How few T2′ squares a good lower bound needs

Example 1: methanethiol, in 6-31G*

Methanethiol (CH₄S, SMILES CS). Its nuclei are fixed at these points, in Å:
C 0.016 −1.158 0
S −0.086 0.661 0
H3 0.53 −1.495 −0.895
H4 −1.006 −1.521 0
H5 0.53 −1.495 0.895
H6 1.227 0.879 0
We keep 14 electrons in 34 localized RHF/6-31G* orbitals, and freeze 12 core electrons. Filled in Hartree–Fock: 1 = σ(C–S), 2 = σ(C–H3), 3 = σ(C–H4), 4 = σ(C–H5), 5 = sp(S), 6 = pz(S), 7 = σ(S–H6). Empty: 8 = σ*(C–S), 9 = σ*(C–H3), 10 = σ*(C–H4), 11 = σ*(C–H5), 12 = σ*(S–H6). Outer (empty, and beyond the valence shells): 13–21 = s, px, py, pz, dxy, dyz, dz², dxz, dx²−y² on C; 22–30 = s, px, py, pz, dxy, dyz, dz², dxz, dx²−y² on S; 31 = s on H3; 32 = s on H4; 33 = s on H5; 34 = s on H6.

H is the Hamiltonian in these orbitals, defined by its integrals rounded to doubles, and E₀ is its lowest singlet energy, in this finite basis and not the continuum. Energies are in millihartree, measured from the Hartree–Fock energy, rounded to −437.69813 hartree. Hartree–Fock means the solution that our iterations reach, which need not be the lowest. Bounds are proved, rounding errors included, and other numbers are only computed. The bounds are rounded outwards, and the windows between them come from the printed numbers, as do percentages. A solve can stop short of its optimum, usually by under 0.1 millihartree, so two solves of the same program can differ slightly.

A lower bound L comes from a semidefinite program that writes H − L as a sum of squares, plus terms that vanish at this electron number and spin. The P, Q and G conditions supply the squares O†O in which O is a sum of terms a_p a_q (P), of terms a†_p a†_q (Q), or of terms a†_p a_q and a constant (G). The T2′ condition supplies (C + u)†(C + u) + (C + v)(C + v)†, whose three-body parts cancel. Here C is a sum of cubic terms a†_p a_q a_r, and u and v are sums of single annihilators. We use the doublet part of T2′, in which C has spin ½ and is a sum of terms E_pq a_r, where E_pq = a†_p↑ a_q↑ + a†_p↓ a_q↓. The dual program minimizes the energy over one- and two-electron density matrices that give the vanishing terms a zero mean and no allowed square a negative one. No real state need have these relaxed density matrices. A square's mean is a quadratic form in its coefficients, so each condition says that this form's matrix has no negative eigenvalue. To write it, we normal-order the terms with respect to Hartree–Fock, and count distinct products of spin-orbital operators as orthonormal.

An upper bound comes from a trial state, for which we try two or more choices of orbitals and starting point, suggested by a rough solve with T2′, and keep the most promising. Apart from the bound, we compute the state's second-order perturbation correction, from a random sample of its terms if there are too many to sum.

A selected-CI trial state of about 1.9 million determinants in localized orbitals gives E₀ ≤ −287.2, and second-order perturbation theory would lower its energy by 3.7. P, Q and G give E₀ ≥ −379.6, so the window between the bounds is 92.4 wide.

With T2′ in full, E₀ ≥ −293.9, a window of 6.7. The certificate isn't unique, since a conserved quantity such as N̂ times an annihilator can be moved between C and u and v. We move all of those out of C, which makes its coefficients traceless. We count a doublet of squares as one, and call the sum of its squared coefficients its weight. The certificate then has 34 orthogonal T2′ squares that weigh over 1 millihartree, and their weights are 4600, 4500, 4400, 3600, 3500, 2700, 2600, 2200, 2000, 2000, 1900, 1900, 1900, 1800, 1800, 1700, 1600, 1500, 1500, 1400, 1200, 1100, 1100, 900, 890, 840, 800, 620, 470, 390, 380, 380, 280 and 160. That count can be set by how many squares our solver starts with (one for each orbital and four more), and need not be what the optimum requires.

A solver that stores the squares themselves pays for each one, so we now limit their number, and leave P, Q and G unlimited. The problem is no longer convex, so these bounds are proved but may not be the best at each rank. Each new square starts from a lowest eigenvector of the whole T2′ matrix at the present relaxed density matrices, and then all the squares are optimized again. We try the ranks 1 to 6, 8, 10 and 13, and stop early if we have 98.5% of the gain of T2′ in full. Eigenvalues are in thousandths. We rotate the squares among themselves so that their u and v are concentrated on few orbitals, and show their largest coefficients, in √hartree, for annihilators of spin up and with the doublet's whole weight. We show them up to rank 6, and at the last rank. E(p,q) is E_pq.

Rank 1. The lowest eigenvalues beforehand are −35.8, −33.1, −27.6, −27.5 and −27.5.
Square 1 weighs 3900: v = 0.60 a5 + 0.55 a1 + 0.41 a7 + …, u = 0.47 a8 − 0.14 a24 + …, C = 0.15 E(21,17) a17 − 0.11 E(3,3) a21 + 0.11 E(34,34) a7 + …
This gives E₀ ≥ −358.2, a window of 71.0, and gains 21.4.

Rank 2. The lowest eigenvalues beforehand are −28.5, −23.0, −23.0, −22.3 and −20.6.
Square 1 weighs 7700: v = 0.50 a1 + …, C = −0.33 E(3,3) a3 − 0.22 E(13,17) a17 − 0.22 E(13,18) a18 + …
Square 2 weighs 3900: v = 0.62 a5 + 0.58 a7 + 0.42 a1 + …, u = 0.46 a8 + 0.22 a30 + …, C = −0.11 E(8,1) a21 − 0.11 E(7,7) a7 + 0.10 E(7,7) a21 + …
This gives E₀ ≥ −343.4, a window of 56.2, and gains 14.8.

Rank 3. The lowest eigenvalues beforehand are −18.0, −16.9, −14.8, −14.5 and −12.6.
Square 1 weighs 9600: v = 0.15 a7 − 0.06 a3 − 0.04 a2 − 0.04 a4 + …, u = 0.04 a30 + …, C = 0.42 E(3,3) a3 + 0.41 E(2,2) a2 + 0.41 E(4,4) a4 + …
Square 2 weighs 4200 and is led by σ(C–S): v = 0.86 a1 + …, u = 0.43 a26 − 0.33 a17 + …, C = 0.15 E(17,21) a1 − 0.14 E(21,17) a1 + 0.13 E(17,21) a3 + …
Square 3 weighs 3200 and is led by sp(S): v = 0.79 a5 + 0.43 a7 + …, u = 0.41 a8 + 0.39 a30 + 0.24 a28 + …, C = −0.10 E(28,5) a28 − 0.10 E(29,30) a29 − 0.09 E(7,7) a7 + …
This gives E₀ ≥ −332.8, a window of 45.6, and gains 10.6.

Rank 4. The lowest eigenvalues beforehand are −13.9, −12.0, −10.7, −10.2 and −10.0.
Square 1 weighs 9900: v = 0.13 a7 − 0.06 a3 − 0.03 a2 − 0.03 a4 + …, u = 0.03 a30 + …, C = 0.45 E(3,3) a3 + 0.41 E(2,2) a2 + 0.41 E(4,4) a4 + …
Square 2 weighs 4100 and is led by σ(C–S): v = 0.90 a1 + …, u = 0.48 a26 − 0.33 a17 + …, C = 0.15 E(17,21) a1 − 0.14 E(21,17) a1 + 0.13 E(17,21) a3 + …
Square 3 weighs 3200 and is led by sp(S): v = 0.83 a5 + 0.44 a7 + …, u = 0.43 a30 + 0.34 a8 + 0.33 a26 + …, C = −0.10 E(29,30) a29 − 0.09 E(28,5) a28 − 0.09 E(7,7) a7 + …
Square 4 weighs 2400 and is led by outer dyz(S): v = 0.52 a6 + …, u = 0.85 a27 − 0.35 a18 + …, C = 0.08 E(19,20) a3 − 0.08 E(20,19) a3 − 0.08 E(29,6) a29 + …
This gives E₀ ≥ −327.2, a window of 40.0, and gains 5.6.

Rank 5. The lowest eigenvalues beforehand are −10.1, −9.4, −9.2, −8.6 and −6.3.
Square 1 weighs 9300: v = 0.11 a7 − 0.03 a2 − 0.03 a4 + …, u = 0.03 a30 − 0.03 a11 + …, C = 0.48 E(2,2) a2 + 0.48 E(4,4) a4 − 0.35 E(29,28) a6 + …
Square 2 weighs 4100 and is led by σ(C–S): v = 0.92 a1 + …, u = 0.46 a30 + 0.31 a28 − 0.21 a17 + 0.20 a21 + …, C = 0.20 E(17,21) a1 − 0.18 E(21,17) a1 − 0.14 E(2,2) a2 + …
Square 3 weighs 3600 and is led by σ(C–H4): v = 0.93 a3 + …, u = 0.70 a30 − 0.45 a26 + 0.35 a28 + 0.21 a8 + …, C = 0.13 E(32,32) a10 − 0.11 E(18,3) a18 + 0.10 E(32,10) a32 + …
Square 4 weighs 3000 and is led by outer dxy(S): v = 0.85 a5 + 0.45 a7 + …, u = 0.85 a26 + 0.25 a30 + 0.23 a28 + …, C = −0.10 E(7,7) a7 − 0.09 E(29,30) a29 − 0.08 E(29,29) a30 + …
Square 5 weighs 2700 and is led by outer dyz(S): v = 0.58 a6 + …, u = 1.09 a27 + …, C = −0.12 E(19,18) a1 + 0.11 E(18,19) a1 − 0.10 E(20,19) a3 + …
This gives E₀ ≥ −319.9, a window of 32.7, and gains 7.3.

Rank 6. The lowest eigenvalues beforehand are −8.3, −7.5, −7.2, −4.3 and −3.9.
Square 1 weighs 8500: v = 0.06 a2 + 0.06 a4 − 0.04 a7 + …, u = −0.03 a30 + 0.03 a26 + …, C = −0.52 E(4,4) a4 − 0.52 E(2,2) a2 + 0.31 E(29,28) a6 + …
Square 2 weighs 3900 and is led by σ(C–S): v = 0.96 a1 + …, u = 0.50 a30 + 0.29 a21 + 0.22 a28 + …, C = 0.20 E(17,21) a1 − 0.18 E(21,17) a1 − 0.15 E(2,2) a2 + …
Square 3 weighs 3600 and is led by σ(C–H4): v = 0.95 a3 + …, u = 0.68 a30 + 0.51 a28 − 0.31 a26 + 0.21 a8 + …, C = 0.13 E(32,32) a10 − 0.11 E(18,3) a18 + 0.10 E(32,10) a32 + …
Square 4 weighs 2800 and is led by outer dxy(S): v = 0.93 a7 − 0.26 a3 + 0.24 a5 + …, u = 1.01 a26 + 0.29 a28 + …, C = 0.13 E(34,34) a12 + 0.10 E(34,12) a34 + 0.08 E(12,12) a12 + …
Square 5 weighs 2700 and is led by outer dyz(S): v = 0.61 a6 + …, u = 1.11 a27 + …, C = −0.12 E(19,18) a1 + 0.11 E(18,19) a1 − 0.09 E(20,19) a3 + …
Square 6 weighs 2600 and is led by sp(S): v = 0.90 a5 + …, u = 0.54 a17 + 0.30 a30 − 0.21 a28 + …, C = −0.10 E(29,30) a29 − 0.08 E(29,29) a30 − 0.08 E(28,5) a28 + …
This gives E₀ ≥ −315.6, a window of 28.4, and gains 4.3.

Rank 8. The lowest eigenvalues beforehand are −7.1, −6.6, −3.4, −3.2 and −3.1.
This gives E₀ ≥ −305.5, a window of 18.3, and gains 10.1.

Rank 10. The lowest eigenvalues beforehand are −3.0, −2.4, −2.2, −1.9 and −1.7.
This gives E₀ ≥ −303.1, a window of 15.9, and gains 2.4.

Rank 13. The lowest eigenvalues beforehand are −2.2, −2.0, −1.9, −1.7 and −1.4.
Square 1 weighs 4500 and is led by outer dxy(C): v = −0.71 a4 − 0.70 a2 + …, u = 1.67 a17 + …, C = −0.07 E(33,33) a11 − 0.07 E(31,31) a9 − 0.06 E(33,11) a33 + …
Square 2 weighs 4400 and is led by outer dx²−y²(C): v = −0.81 a3 + …, u = 1.70 a21 + …, C = 0.12 E(32,3) a32 − 0.11 E(32,32) a10 − 0.10 E(32,10) a32 + …
Square 3 weighs 4200: v = 0.15 a5 + 0.05 a3 + …, u = 0.06 a24 − 0.05 a8 + 0.05 a26 + …, C = −0.22 E(33,11) a11 − 0.22 E(31,9) a9 − 0.17 E(11,4) a33 + …
Square 4 weighs 4000 and is led by outer dxz(C): v = 0.63 a2 − 0.63 a4 + …, u = 1.61 a20 + …, C = 0.08 E(31,31) a9 − 0.08 E(33,33) a11 − 0.07 E(31,2) a31 + …
Square 5 weighs 3300 and is led by outer dz²(C): u = 1.73 a19 + …, C = −0.03 E(4,4) a2 − 0.03 E(2,2) a4 − 0.03 E(32,32) a10 + …
Square 6 weighs 3200 and is led by outer dyz(C): u = 1.71 a18 + …, C = 0.04 E(31,9) a31 − 0.04 E(33,11) a33 − 0.04 E(33,11) a11 + …
Square 7 weighs 2600 and is led by outer dxy(S): v = −0.79 a5 − 0.41 a1 + …, u = 1.12 a26 + …, C = 0.08 E(34,34) a12 − 0.07 E(34,7) a34 − 0.06 E(23,7) a34 + …
Square 8 weighs 2400 and is led by σ(S–H6): v = 0.99 a7 + 0.39 a5 + …, u = 0.47 a34 − 0.45 a23 + 0.34 a12 + …, C = −0.12 E(34,7) a34 + 0.12 E(34,34) a12 + 0.10 E(34,12) a34 + …
Square 9 weighs 2300 and is led by outer dyz(S): v = 0.63 a6 + …, u = 1.17 a27 + …, C = −0.07 E(27,27) a6 − 0.07 E(22,6) a22 + 0.06 E(25,28) a28 + …
Square 10 weighs 2200 and is led by σ(C–S): v = 0.67 a1 + 0.46 a3 − 0.33 a5 + …, u = 0.40 a24 − 0.26 a8 + …, C = 0.07 E(24,24) a8 − 0.07 E(20,20) a8 − 0.07 E(18,18) a8 + …
Square 11 weighs 2200 and is led by outer dx²−y²(S): v = 0.45 a1 + …, u = 1.26 a30 + …, C = −0.03 E(1,1) a1 − 0.03 E(21,8) a21 − 0.03 E(26,26) a1 + …
Square 12 weighs 1800 and is led by outer dz²(S): u = 1.20 a28 + …, C = −0.08 E(28,25) a6 + 0.06 E(6,5) a6 + 0.06 E(5,6) a6 + …
Square 13 weighs 1600 and is led by outer dxz(S): u = 1.20 a29 + …, C = −0.06 E(5,5) a6 − 0.06 E(29,25) a6 + 0.05 E(7,7) a6 + …
This gives E₀ ≥ −299.3, a window of 12.1, and gains 3.8.

Of the 85.7 that T2′ can gain, rank 1 gets 25%, rank 6 gets 75% and rank 13 gets 94%.

Example 2: ethanethiol with its C1–H4, C1–H5 and C1–H6 bonds stretched to 1.25 Å, in STO-3G

The definitions and methods carry over from above, with every symbol now referring to this example.

Ethanethiol (C₂H₆S, SMILES CCS, with its heavy atoms numbered from the left), with its C1–H4, C1–H5 and C1–H6 bonds stretched from 1.09 to 1.25 Å. Its nuclei are fixed at these points, in Å:
C1 0.053 0.356 −1.613
C2 −0.089 −0.663 −0.499
S 0.077 0.096 1.157
H4 1.147 0.953 −1.52
H5 0.001 −0.218 −2.722
H6 −0.866 1.201 −1.56
H7 0.707 −1.405 −0.54
H8 −1.053 −1.171 −0.537
H9 −0.947 0.938 1.029
We keep 20 electrons in 18 localized RHF/STO-3G orbitals, and freeze 14 core electrons. Filled in Hartree–Fock: 1 = σ(C1–C2), 2 = σ(C1–H4), 3 = σ(C1–H5), 4 = σ(C1–H6), 5 = σ(C2–S), 6 = σ(C2–H7), 7 = σ(C2–H8), 8 = sp(S), 9 = p(S), 10 = σ(S–H9). Empty: 11 = σ*(C1–C2), 12 = σ*(C1–H4), 13 = σ*(C1–H5), 14 = σ*(C1–H6), 15 = σ*(C2–S), 16 = σ*(C2–H7), 17 = σ*(C2–H8), 18 = σ*(S–H9).

Energies are in millihartree, measured from the Hartree–Fock energy, rounded to −471.42188 hartree.

A selected-CI trial state of about 1.8 million determinants in localized orbitals gives E₀ ≤ −198.6, and second-order perturbation theory would lower its energy by 0.04. P, Q and G give E₀ ≥ −257.6, so the window between the bounds is 59.0 wide.

With T2′ in full, E₀ ≥ −200.0, a window of 1.4. The certificate then has 19 orthogonal T2′ squares that weigh over 1 millihartree, and their weights are 1700, 1400, 1200, 1200, 1100, 1100, 1100, 900, 890, 860, 840, 790, 750, 670, 650, 610, 420, 140 and 110.

Rank 1. The lowest eigenvalues beforehand are −39.9, −39.2, −35.6, −32.4 and −31.5.
Square 1 weighs 2400 and is led by σ(C1–C2): v = 0.87 a1 + …, u = 0.82 a11 + …, C = −0.13 E(1,17) a7 − 0.11 E(1,16) a6 − 0.11 E(17,16) a11 + …
This gives E₀ ≥ −234.8, a window of 36.2, and gains 22.8.

Rank 2. The lowest eigenvalues beforehand are −26.6, −26.1, −25.5, −25.4 and −24.6.
Square 1 weighs 7000: v = −0.08 a5 + 0.05 a4 + 0.05 a2 + …, u = 0.09 a15 − 0.04 a14 + …, C = 0.45 E(17,17) a17 + 0.37 E(14,14) a14 + 0.36 E(7,17) a7 + …
Square 2 weighs 2400 and is led by σ*(C1–C2): v = 0.81 a1 + …, u = 0.90 a11 + …, C = −0.16 E(2,2) a2 − 0.15 E(12,2) a12 + 0.14 E(14,14) a14 + …
This gives E₀ ≥ −220.2, a window of 21.6, and gains 14.6.

Rank 3. The lowest eigenvalues beforehand are −13.1, −12.6, −12.3, −11.8 and −11.7.
Square 1 weighs 7200: v = 0.06 a2 − 0.05 a6 + 0.03 a7 + 0.03 a3 + …, u = 0.03 a17 + …, C = 0.56 E(17,17) a17 + 0.41 E(14,14) a14 + 0.39 E(4,4) a14 + …
Square 2 weighs 2500 and is led by σ*(C1–C2): v = 0.79 a1 + …, u = 0.92 a11 + …, C = −0.19 E(17,17) a17 + 0.16 E(4,4) a14 − 0.15 E(7,7) a17 + …
Square 3 weighs 2100 and is led by σ*(C2–S): v = −0.65 a5 − 0.19 a6 + …, u = 0.69 a15 + …, C = 0.20 E(10,10) a10 + 0.13 E(8,18) a8 − 0.12 E(18,15) a18 + …
This gives E₀ ≥ −214.1, a window of 15.5, and gains 6.1.

Rank 4. The lowest eigenvalues beforehand are −9.1, −9.0, −8.6, −8.2 and −8.0.
Square 1 weighs 6600: v = 0.05 a6 − 0.04 a7 − 0.04 a3 + …, u = −0.02 a17 + …, C = −0.57 E(17,17) a17 − 0.43 E(14,14) a14 − 0.39 E(7,7) a17 + …
Square 2 weighs 2400 and is led by σ*(C1–C2): v = 0.80 a1 + …, u = 0.94 a11 + …, C = −0.19 E(17,17) a17 + 0.19 E(14,14) a14 + 0.15 E(4,4) a14 + …
Square 3 weighs 2100 and is led by σ*(C2–S): v = −0.65 a5 − 0.18 a6 + …, u = 0.70 a15 + …, C = 0.20 E(10,10) a10 + 0.14 E(8,18) a8 − 0.14 E(18,15) a18 + …
Square 4 weighs 1600 and is led by σ*(C1–H4): v = −0.67 a2 − 0.27 a4 − 0.20 a3 + …, u = 0.81 a12 + …, C = 0.13 E(2,2) a12 + 0.12 E(13,13) a13 + 0.11 E(14,14) a14 + …
This gives E₀ ≥ −210.3, a window of 11.7, and gains 3.8.

Rank 5. The lowest eigenvalues beforehand are −6.6, −6.3, −6.2, −5.9 and −5.8.
Square 1 weighs 5800: v = 0.05 a3 + 0.05 a7 + 0.02 a8 + …, u = 0.03 a13 + …, C = −0.50 E(17,17) a7 − 0.43 E(7,7) a7 + 0.42 E(14,14) a14 + …
Square 2 weighs 2200 and is led by σ*(C1–C2): v = 0.78 a1 + …, u = 0.94 a11 + …, C = 0.18 E(14,14) a14 + 0.17 E(13,13) a13 + 0.16 E(17,17) a7 + …
Square 3 weighs 2000 and is led by σ*(C2–H7): v = −0.83 a6 + …, u = 0.97 a16 + …, C = −0.13 E(16,6) a16 + 0.11 E(6,6) a16 − 0.09 E(6,16) a6 + …
Square 4 weighs 1900 and is led by σ*(C2–S): v = −0.66 a5 + …, u = 0.71 a15 + …, C = 0.22 E(10,10) a10 + 0.15 E(8,18) a8 − 0.15 E(18,15) a18 + …
Square 5 weighs 1700 and is led by σ*(C1–H4): v = −0.58 a2 − 0.35 a4 − 0.35 a3 − 0.27 a1 + …, u = 0.81 a12 + …, C = 0.17 E(13,13) a13 + 0.16 E(14,14) a14 + 0.15 E(3,3) a13 + …
This gives E₀ ≥ −207.1, a window of 8.5, and gains 3.2.

Rank 6. The lowest eigenvalues beforehand are −6.0, −5.3, −5.1, −4.4 and −4.4.
Square 1 weighs 5300: v = 0.05 a7 + 0.03 a4 + …, C = 0.55 E(14,14) a14 − 0.54 E(17,17) a7 − 0.48 E(7,7) a7 + …
Square 2 weighs 2000 and is led by σ*(C1–C2): v = 0.81 a1 + …, u = 0.94 a11 + …, C = 0.18 E(14,14) a14 + 0.12 E(17,17) a7 + 0.12 E(17,7) a17 + …
Square 3 weighs 2000 and is led by σ*(C2–H7): v = −0.83 a6 + …, u = 0.97 a16 + …, C = −0.14 E(16,6) a16 + 0.11 E(6,6) a16 − 0.09 E(6,16) a6 + …
Square 4 weighs 1800 and is led by σ*(C2–S): v = −0.67 a5 + …, u = 0.70 a15 + …, C = 0.21 E(10,10) a10 − 0.16 E(18,15) a18 − 0.15 E(18,18) a15 + …
Square 5 weighs 1500 and is led by σ*(C1–H4): v = −0.70 a2 − 0.18 a4 + …, u = 0.83 a12 + …, C = 0.11 E(2,2) a12 − 0.11 E(12,2) a12 − 0.08 E(2,12) a2 + …
Square 6 weighs 1400 and is led by σ*(C1–H5): v = −0.66 a3 − 0.25 a4 − 0.20 a1 + …, u = 0.81 a13 + …, C = 0.13 E(3,3) a13 − 0.10 E(13,3) a13 + 0.07 E(4,4) a14 + …
This gives E₀ ≥ −205.1, a window of 6.5, and gains 2.0.

Rank 8. The lowest eigenvalues beforehand are −3.8, −3.4, −3.2, −3.1 and −2.7.
This gives E₀ ≥ −202.2, a window of 3.6, and gains 2.9.

Rank 10. The lowest eigenvalues beforehand are −1.6, −1.5, −1.5, −1.2 and −1.2.
This gives E₀ ≥ −201.3, a window of 2.7, and gains 0.9.

Rank 13. The lowest eigenvalues beforehand are −1.1, −0.9, −0.8, −0.8 and −0.7.
Square 1 weighs 1700 and is led by σ*(C2–H8): v = 0.70 a7 + …, u = 1.04 a17 + …, C = 0.14 E(7,7) a17 + 0.08 E(17,7) a7 − 0.07 E(17,17) a7 + …
Square 2 weighs 1700 and is led by σ*(C2–H7): v = −0.65 a6 − 0.22 a7 + …, u = 1.01 a16 + …, C = 0.13 E(6,6) a16 − 0.10 E(16,6) a16 − 0.07 E(6,6) a6 + …
Square 3 weighs 1600 and is led by σ*(S–H9): v = −0.66 a8 − 0.52 a10 − 0.22 a5 + …, u = 0.84 a18 + …, C = −0.15 E(10,10) a10 + 0.11 E(10,10) a18 − 0.10 E(8,8) a8 + …
Square 4 weighs 1400: v = 0.09 a2 − 0.09 a7 − 0.07 a6 − 0.03 a10 + …, u = 0.03 a17 + …, C = −0.26 E(10,18) a10 + 0.16 E(9,9) a15 + 0.16 E(18,18) a15 + …
Square 5 weighs 1400 and is led by σ*(C1–C2): v = 0.22 a6 + …, u = 1.01 a11 + …, C = 0.08 E(2,2) a1 + 0.08 E(12,12) a1 + 0.08 E(14,14) a1 + …
Square 6 weighs 1200 and is led by σ*(C1–H5): v = −0.40 a2 − 0.28 a4 + …, u = 0.92 a13 + …, C = 0.14 E(3,3) a13 + 0.09 E(13,3) a3 − 0.08 E(13,3) a13 + …
Square 7 weighs 1200 and is led by σ*(C1–H4): v = −0.34 a2 − 0.25 a4 + …, u = 0.90 a12 + …, C = 0.15 E(2,2) a12 − 0.10 E(2,2) a2 − 0.08 E(12,2) a12 + …
Square 8 weighs 1100 and is led by σ*(C1–H6): v = −0.30 a2 + …, u = 0.92 a14 + …, C = 0.16 E(4,4) a14 − 0.11 E(4,4) a4 + 0.09 E(14,4) a4 + …
Square 9 weighs 1100 and is led by σ*(C2–S): v = −0.18 a8 + …, u = 0.81 a15 + …, C = −0.13 E(8,8) a5 + 0.13 E(8,8) a8 − 0.13 E(9,9) a5 + …
Square 10 weighs 1000 and is led by σ(C2–S): v = 0.74 a5 + 0.22 a6 + 0.20 a7 + …, C = 0.15 E(8,8) a15 + 0.13 E(9,9) a15 + 0.13 E(10,10) a15 + …
Square 11 weighs 1000 and is led by σ(C1–C2): v = 0.84 a1 + 0.19 a7 + 0.17 a6 + …, C = −0.08 E(12,12) a11 − 0.08 E(2,2) a11 − 0.08 E(14,14) a11 + …
Square 12 weighs 750 and is led by σ(C1–H5): v = 0.77 a3 + 0.15 a2 + …, C = −0.13 E(13,13) a3 − 0.07 E(3,13) a13 − 0.07 E(13,3) a13 + …
Square 13 weighs 540 and is led by σ(C1–H6): v = 0.59 a4 − 0.27 a2 + …, C = −0.10 E(14,14) a4 − 0.06 E(4,4) a4 − 0.06 E(4,14) a14 + …
This gives E₀ ≥ −200.5, a window of 1.9, and gains 0.8.

Of the 57.6 that T2′ can gain, rank 1 gets 40%, rank 3 gets 76% and rank 6 gets 91%.

Example 3: the molecule CaH₂S (SMILES [SH][CaH]), in 6-31G*

The definitions and methods carry over from above, with every symbol now referring to this example.

The molecule CaH₂S (SMILES [SH][CaH]). Its nuclei are fixed at these points, in Å:
S 0.118 −1.383 0
Ca −0.098 1.087 0
H3 −1.064 −1.968 0
H4 1.126 2.352 0
We keep 10 electrons in 30 localized RHF/6-31G* orbitals, and freeze 28 core electrons. Filled in Hartree–Fock: 1 = sp(S), 2 = pz(S), 3 = σ(S–Ca), 4 = σ(S–H3), 5 = σ(Ca–H4). Empty: 6 = σ*(S–Ca), 7 = σ*(S–H3), 8 = sp(Ca), 9 = pz(Ca), 10 = σ*(Ca–H4). Outer (empty, and beyond the valence shells): 11–19 = s, px, py, pz, dxy, dyz, dz², dxz, dx²−y² on S; 20–28 = s, px, py, pz, dxy, dyz, dz², dxz, dx²−y² on Ca; 29 = s on H3; 30 = s on H4.

Energies are in millihartree, measured from the Hartree–Fock energy, rounded to −1075.36434 hartree.

A selected-CI trial state of about 1 million determinants in natural orbitals gives E₀ ≤ −163.0, and second-order perturbation theory would lower its energy by 0.36. P, Q and G give E₀ ≥ −204.4, so the window between the bounds is 41.4 wide.

With T2′ in full, E₀ ≥ −164.5, a window of 1.5. The certificate then has 34 orthogonal T2′ squares that weigh over 1 millihartree, and their weights are 2700, 2300, 2200, 2000, 2000, 1900, 1800, 1500, 1200, 1200, 1100, 1100, 940, 860, 740, 690, 680, 590, 510, 480, 440, 410, 370, 340, 300, 240, 140, 120, 100, 19, 9.7, 5.3, 2.6 and 1.1.

Rank 1. The lowest eigenvalues beforehand are −28.1, −23.0, −20.8, −20.4 and −18.3.
Square 1 weighs 2800 and is led by σ(S–Ca): v = 0.67 a3 + 0.51 a4 + 0.44 a1 + …, C = −0.12 E(19,19) a4 + 0.12 E(29,29) a4 + 0.11 E(16,19) a16 + …
This gives E₀ ≥ −188.7, a window of 25.7, and gains 15.7.

Rank 2. The lowest eigenvalues beforehand are −17.6, −15.5, −15.3, −14.6 and −12.4.
Square 1 weighs 3400 and is led by σ(S–Ca): v = 0.66 a3 + 0.42 a1 + …, u = −0.34 a17 − 0.17 a19 + …, C = 0.15 E(5,5) a10 − 0.12 E(18,18) a4 + 0.12 E(17,18) a2 + …
Square 2 weighs 3000 and is led by σ(S–H3): v = 0.79 a4 + 0.24 a3 + 0.22 a1 + …, u = −0.40 a17 − 0.22 a19 + …, C = 0.14 E(29,29) a7 + 0.13 E(7,7) a7 + 0.12 E(16,1) a16 + …
This gives E₀ ≥ −181.4, a window of 18.4, and gains 7.3.

Rank 3. The lowest eigenvalues beforehand are −10.7, −10.7, −5.9, −5.6 and −5.3.
Square 1 weighs 4000: v = 0.47 a1 + …, u = −0.17 a17 + …, C = −0.26 E(17,16) a2 + 0.21 E(16,17) a2 + 0.18 E(19,1) a15 + …
Square 2 weighs 3300 and is led by σ(S–Ca): v = 0.74 a3 + 0.29 a1 + …, u = −0.34 a17 + …, C = 0.14 E(17,16) a2 + 0.13 E(5,5) a10 + 0.12 E(19,15) a1 + …
Square 3 weighs 2700 and is led by σ(S–H3): v = 0.88 a4 + 0.23 a3 + 0.18 a1 + …, u = −0.49 a17 + …, C = 0.17 E(29,29) a7 + 0.15 E(7,7) a7 + 0.14 E(29,7) a29 + …
This gives E₀ ≥ −177.0, a window of 14.0, and gains 4.4.

Rank 4. The lowest eigenvalues beforehand are −8.1, −4.6, −4.1, −3.8 and −3.3.
Square 1 weighs 4800: v = 0.37 a1 + …, u = −0.10 a17 + …, C = −0.30 E(17,16) a2 + 0.27 E(16,17) a2 − 0.21 E(5,5) a10 + …
Square 2 weighs 2800 and is led by σ(S–Ca): v = 0.75 a3 + 0.37 a1 + …, u = −0.51 a17 + …, C = 0.14 E(17,18) a2 − 0.11 E(29,29) a7 + 0.10 E(19,15) a1 + …
Square 3 weighs 2800 and is led by σ(S–H3): v = 0.86 a4 + 0.19 a3 + …, u = −0.51 a17 + 0.22 a15 + 0.18 a7 + …, C = 0.20 E(29,29) a7 + 0.17 E(7,7) a7 + 0.17 E(29,7) a29 + …
Square 4 weighs 2200 and is led by outer dyz(S): v = −0.42 a2 + …, u = 0.84 a16 − 0.23 a18 + …, C = 0.14 E(16,17) a17 − 0.13 E(17,16) a17 + 0.10 E(15,18) a17 + …
This gives E₀ ≥ −174.1, a window of 11.1, and gains 2.9.

Rank 5. The lowest eigenvalues beforehand are −4.1, −3.5, −2.9, −2.7 and −2.6.
Square 1 weighs 5100: v = 0.12 a1 − 0.03 a3 + …, u = 0.05 a10 + 0.03 a24 + 0.03 a19 + …, C = −0.31 E(17,16) a2 − 0.26 E(5,5) a5 − 0.26 E(18,15) a2 + …
Square 2 weighs 2500 and is led by σ(S–H3): v = 0.82 a4 + …, u = 0.68 a15 + 0.37 a7 + 0.22 a29 − 0.17 a17 + …, C = 0.20 E(29,29) a7 + 0.17 E(29,7) a29 + 0.14 E(29,7) a7 + …
Square 3 weighs 2300 and is led by σ(S–Ca): v = 0.75 a3 + 0.15 a1 + …, u = 0.71 a19 + 0.34 a7 + 0.20 a29 + …, C = −0.09 E(18,1) a18 − 0.08 E(18,17) a2 + 0.07 E(18,19) a2 + …
Square 4 weighs 2300 and is led by outer dz²(S): v = −0.58 a1 − 0.32 a4 − 0.29 a3 + …, u = 0.95 a17 + …, C = 0.12 E(18,19) a18 + 0.10 E(17,18) a18 + 0.08 E(16,15) a18 + …
Square 5 weighs 2200 and is led by outer dyz(S): v = −0.42 a2 + …, u = 1.01 a16 − 0.36 a18 + …, C = 0.08 E(17,17) a2 + 0.07 E(15,19) a18 − 0.07 E(19,15) a18 + …
This gives E₀ ≥ −171.9, a window of 8.9, and gains 2.2.

Rank 6. The lowest eigenvalues beforehand are −2.9, −2.5, −2.3, −2.0 and −1.9.
Square 1 weighs 4600: v = 0.09 a1 − 0.06 a3 − 0.03 a4 + …, u = 0.04 a24 + 0.04 a10 + …, C = 0.30 E(29,4) a29 − 0.27 E(5,5) a10 − 0.25 E(5,5) a5 + …
Square 2 weighs 2500 and is led by outer dx²−y²(S): v = 0.77 a3 + 0.27 a1 + 0.23 a4 + …, u = 1.03 a19 + 0.26 a7 + …, C = 0.05 E(29,4) a29 − 0.05 E(3,3) a3 + 0.04 E(5,5) a3 + …
Square 3 weighs 2400 and is led by outer dz²(S): v = −0.50 a1 − 0.38 a4 + …, u = 1.17 a17 + …, C = −0.06 E(29,29) a7 + 0.06 E(16,16) a1 + 0.06 E(11,2) a14 + …
Square 4 weighs 2400 and is led by outer dxy(S): v = 0.75 a4 + …, u = 1.09 a15 + 0.22 a7 + …, C = 0.15 E(29,29) a7 + 0.12 E(29,7) a29 + 0.10 E(7,7) a7 + …
Square 5 weighs 2100 and is led by outer dyz(S): v = −0.40 a2 + …, u = 1.18 a16 + …, C = 0.06 E(3,3) a2 + 0.05 E(3,2) a3 + 0.05 E(17,17) a2 + …
Square 6 weighs 2000 and is led by outer dxz(S): u = 1.23 a18 + …, C = −0.05 E(18,14) a2 − 0.04 E(4,4) a2 + 0.04 E(2,1) a1 + …
This gives E₀ ≥ −169.4, a window of 6.4, and gains 2.5.

Rank 8. The lowest eigenvalues beforehand are −3.4, −2.2, −2.1, −1.9 and −1.8.
This gives E₀ ≥ −167.3, a window of 4.3, and gains 2.1.

Rank 10. The lowest eigenvalues beforehand are −1.8, −1.4, −1.4, −1.1 and −1.0.
This gives E₀ ≥ −166.1, a window of 3.1, and gains 1.2.

Rank 13. The lowest eigenvalues beforehand are −0.99, −0.85, −0.82, −0.76 and −0.73.
Square 1 weighs 2700: u = 0.03 a29 + 0.03 a10 + 0.03 a24 + …, C = 0.28 E(29,4) a29 − 0.25 E(5,5) a10 − 0.20 E(5,5) a5 + …
Square 2 weighs 2200 and is led by outer dxy(S): u = 1.36 a15 + …, C = −0.06 E(1,1) a1 + 0.05 E(29,29) a7 + 0.04 E(3,3) a1 + …
Square 3 weighs 2100 and is led by outer dz²(S): u = 1.36 a17 + …, C = 0.06 E(14,11) a2 − 0.06 E(17,14) a2 + 0.06 E(3,2) a2 + …
Square 4 weighs 2000 and is led by outer dx²−y²(S): u = 1.33 a19 + …, C = −0.06 E(3,3) a3 + 0.03 E(15,15) a19 + 0.03 E(19,1) a1 + …
Square 5 weighs 1900 and is led by outer dxz(S): u = 1.33 a18 + …, C = −0.05 E(4,4) a2 − 0.04 E(18,14) a2 + 0.04 E(1,1) a2 + …
Square 6 weighs 1900 and is led by outer dyz(S): u = 1.32 a16 + …, C = 0.06 E(3,3) a2 + 0.05 E(3,2) a3 − 0.04 E(16,14) a2 + …
Square 7 weighs 1600 and is led by σ(S–H3): v = 0.75 a4 + …, u = 0.57 a7 + 0.50 a29 + …, C = −0.18 E(29,4) a29 + 0.14 E(29,29) a7 − 0.10 E(7,7) a4 + …
Square 8 weighs 1400 and is led by outer pz(S): v = 0.47 a2 + …, u = 0.89 a14 + …, C = −0.07 E(17,17) a2 − 0.07 E(18,18) a2 + 0.07 E(5,5) a2 + …
Square 9 weighs 1300 and is led by σ(S–Ca): v = 0.83 a3 + 0.30 a1 + 0.23 a4 + …, C = 0.11 E(29,4) a29 − 0.06 E(29,29) a4 − 0.05 E(29,29) a7 + …
Square 10 weighs 1200 and is led by outer px(S): v = 0.27 a1 − 0.22 a5 + …, u = 0.84 a12 + 0.27 a7 + …, C = 0.06 E(5,5) a5 − 0.04 E(1,1) a1 − 0.04 E(5,10) a5 + …
Square 11 weighs 1100 and is led by outer py(S): v = −0.20 a4 + …, u = 0.77 a13 − 0.33 a28 − 0.25 a6 + 0.21 a7 + …, C = −0.05 E(3,3) a3 − 0.04 E(16,16) a3 − 0.03 E(19,19) a3 + …
Square 12 weighs 1000 and is led by outer s(S): v = 0.24 a4 + …, u = 0.90 a11 + …, C = 0.03 E(29,29) a7 + 0.02 E(5,5) a5 − 0.02 E(4,7) a7 + …
Square 13 weighs 790 and is led by sp(S): v = 0.51 a1 + 0.12 a5 + …, u = −0.18 a24 + …, C = −0.07 E(5,5) a5 − 0.05 E(1,1) a1 − 0.05 E(15,15) a1 + …
This gives E₀ ≥ −165.3, a window of 2.3, and gains 0.8.

Of the 39.9 that T2′ can gain, rank 1 gets 39%, rank 4 gets 76% and rank 8 gets 93%.